Sums of squares for a spin-½ chain with XYY, YYX, XZ, ZX and ZZ terms

Each site n ∈ ℤ has a spin ½, with Pauli matrices Xₙ, Yₙ, Zₙ, and

H = Σₙ [XₙYₙ₊₁Yₙ₊₂ + YₙYₙ₊₁Xₙ₊₂ − 0.5 (XₙZₙ₊₁ + ZₙXₙ₊₁) + ZₙZₙ₊₁].

Bound the ground-state energy per site, e, by writing H as a constant plus squares.

Bounds are rounded outwards (lower ones down, upper ones up). Gaps come from the printed numbers.

Term by term, e ≥ −4. Anticommuting terms do better, with a term shared among its translates where that helps: (−0.25X₁Z₂ + Z₁Z₂ + X₂Y₃Y₄ − 0.25X₂Z₃)² = 2.125 and (0.5Y₁Y₂X₃ + 0.5Y₂Y₃X₄ − 0.5Z₃X₄)² = 0.75, so e ≥ −√2.125 − √0.75 ≥ −2.324.

A square A†A has a nonnegative mean, and a Pauli string's lies in [−1, 1]. Write ≃ for equality once summed over translates.
A = 12 + iY₃ − 4X₁Z₂ + 7Z₁Z₂ − 4X₂Z₃ + 6X₂Y₃Y₄ + 2Y₂Y₃X₄ has A†A = 266 − 96X₁Z₂ + 168Z₁Z₂ − 8X₂X₃ − 96X₂Z₃ + 24Z₂Z₄ + 144X₂Y₃Y₄ + 48Y₂Y₃X₄ − 16Z₂X₃X₄ ≃ 266 − 8X₁X₂ − 192X₁Z₂ + 168Z₁Z₂ + 24Z₁Z₃ + 144X₁Y₂Y₃ + 48Y₁Y₂X₃ − 16Z₁X₂X₃.
B = 12 + Z₃Z₄ + 7X₁Y₂Y₃ + 6X₂Y₃Y₄ + 6X₃Y₄Y₅ has B†B = 266 + 24Z₃Z₄ + 168X₁Y₂Y₃ − 12X₂X₃X₄ + 144X₂Y₃Y₄ + 144X₃Y₄Y₅ + 12Y₃X₄Y₅ ≃ 266 + 24Z₁Z₂ − 12X₁X₂X₃ + 456X₁Y₂Y₃ + 12Y₁X₂Y₃.
C = 10 − 2iY₄ − 3Z₂X₃ + 5Z₃Z₄ + 2X₁Y₂Y₃ + 5Y₁Y₂X₃ + 3Y₃Y₄X₅ has C†C = 176 − 60Z₂X₃ − 20Z₃X₄ + 100Z₃Z₄ + 20Z₁Z₃ − 12X₁X₂Z₃ + 40X₁Y₂Y₃ + 100Y₁Y₂X₃ − 30X₃X₄X₅ + 60Y₃Y₄X₅ + 12X₁Y₂Y₄X₅ ≃ 176 − 80Z₁X₂ + 100Z₁Z₂ + 20Z₁Z₃ − 30X₁X₂X₃ − 12X₁X₂Z₃ + 40X₁Y₂Y₃ + 160Y₁Y₂X₃ + 12X₁Y₂Y₄X₅.
D = 1 + iY₄ − 3Z₂X₃ + 4Z₂Z₃ + 2X₃Z₄ − 4Z₃Z₄ − 3X₁Y₂Y₃ + 3Y₃Y₄X₅ has D†D = 65 − 6Z₂X₃ + 8Z₂Z₃ + 4X₃X₄ + 4X₃Z₄ − 8Z₃X₄ − 8Z₃Z₄ − 44Z₂Z₄ + 24X₁X₂X₃ + 18X₁X₂Z₃ − 6X₁Y₂Y₃ + 24X₃X₄X₅ + 6Y₃Y₄X₅ + 12Z₃X₄X₅ − 18X₁Y₂Y₄X₅ ≃ 65 + 4X₁X₂ + 4X₁Z₂ − 14Z₁X₂ − 44Z₁Z₃ + 48X₁X₂X₃ + 18X₁X₂Z₃ − 6X₁Y₂Y₃ + 6Y₁Y₂X₃ + 12Z₁X₂X₃ − 18X₁Y₂Y₄X₅.
The summand of H is then ≃ 0.00265 A†A + 0.00094 B†B + 0.00532 C†C + 0.0035 D†D − 2.11876 + 0.0072 X₁X₂ − 0.0052 X₁Z₂ − 0.0254 Z₁X₂ + 0.00024 Z₁Z₂ − 0.016 Z₁Z₃ + 0.00288 X₁X₂X₃ + 0.00084 X₁X₂Z₃ − 0.00204 X₁Y₂Y₃ − 0.01128 Y₁X₂Y₃ + 0.0006 Y₁Y₂X₃ + 0.0004 Z₁X₂X₃ − 0.00084 X₁Y₂Y₄X₅, so e ≥ −2.19168, after subtracting the sizes of the leftover strings.

Matrix-product states of bond dimension χ give e ≤ −1.709 (χ = 2), −1.774 (χ = 4), −1.798 (χ = 8) and −1.799 (χ = 16 to 32). From its unrounded means, the best has ⟨A†A⟩ = 32.5, ⟨B†B⟩ = 55, ⟨C†C⟩ = 25 and ⟨D†D⟩ = 19.4. With their weights these contribute 0.086 + 0.052 + 0.133 + 0.068 = 0.339 to its excess of about 0.393 over −2.19168, and the leftover strings the rest. The best product state found has −1.207, which puts the correlation energy at about 0.592. Gaps to −1.799 below are fractions of that.

A semidefinite program finds the best squares built from all strings, of limited length, in a window of sites, with leftover terms of H bounded by their size:

most factors | most sites spanned | window | strings | e ≥ | gap | time
1 | 1 | 4 | 13 | −3.415 | 273% | 0.02 s
1 | 1 | 12 | 37 | −3.415 | 273% | 0.03 s
2 | 2 | 4 | 40 | −2.218 | 71% | 0.03 s
2 | 2 | 10 | 112 | −2.087 | 49% | 0.4 s
2 | 3 | 6 | 100 | −1.994 | 33% | 0.3 s
3 | 3 | 4 | 112 | −1.998 | 34% | 0.2 s
3 | 3 | 6 | 208 | −1.986 | 32% | 3 s
2 | 3 | 10 | 184 | −1.943 | 24% | 3 s

So −1.943 ≤ e ≤ −1.799. The lower bound comes from the row (2, 3, 10), by a separate certificate that is not printed. The row (2, 3, 6) falls from −1.994 to −2.019 when the squares may not use YₙYₙ₊₂ anywhere, −2.010 without Yₙ, −2.005 without ZₙXₙ₊₁, −2.005 without XₙZₙ₊₁, −2.003 without YₙZₙ₊₁, −2.003 without ZₙYₙ₊₁, −1.999 without ZₙYₙ₊₂ and −1.999 without YₙZₙ₊₂. Other strings, which it uses no more than these, were not tested.

uncertified mean | best row's optimum | trial state
XₙYₙ₊₁Yₙ₊₂ | −0.520 | −0.451
YₙYₙ₊₁Xₙ₊₂ | −0.520 | −0.451
XₙZₙ₊₁ | 0.242 | 0.324
ZₙXₙ₊₁ | 0.242 | 0.324
ZₙZₙ₊₁ | −0.660 | −0.574
XₙXₙ₊₁ | 0.039 | 0.201
ZₙZₙ₊₂ | 0.482 | 0.416
XₙXₙ₊₁Xₙ₊₂ | −0.367 | −0.338
XₙXₙ₊₁Zₙ₊₂ | −0.151 | −0.209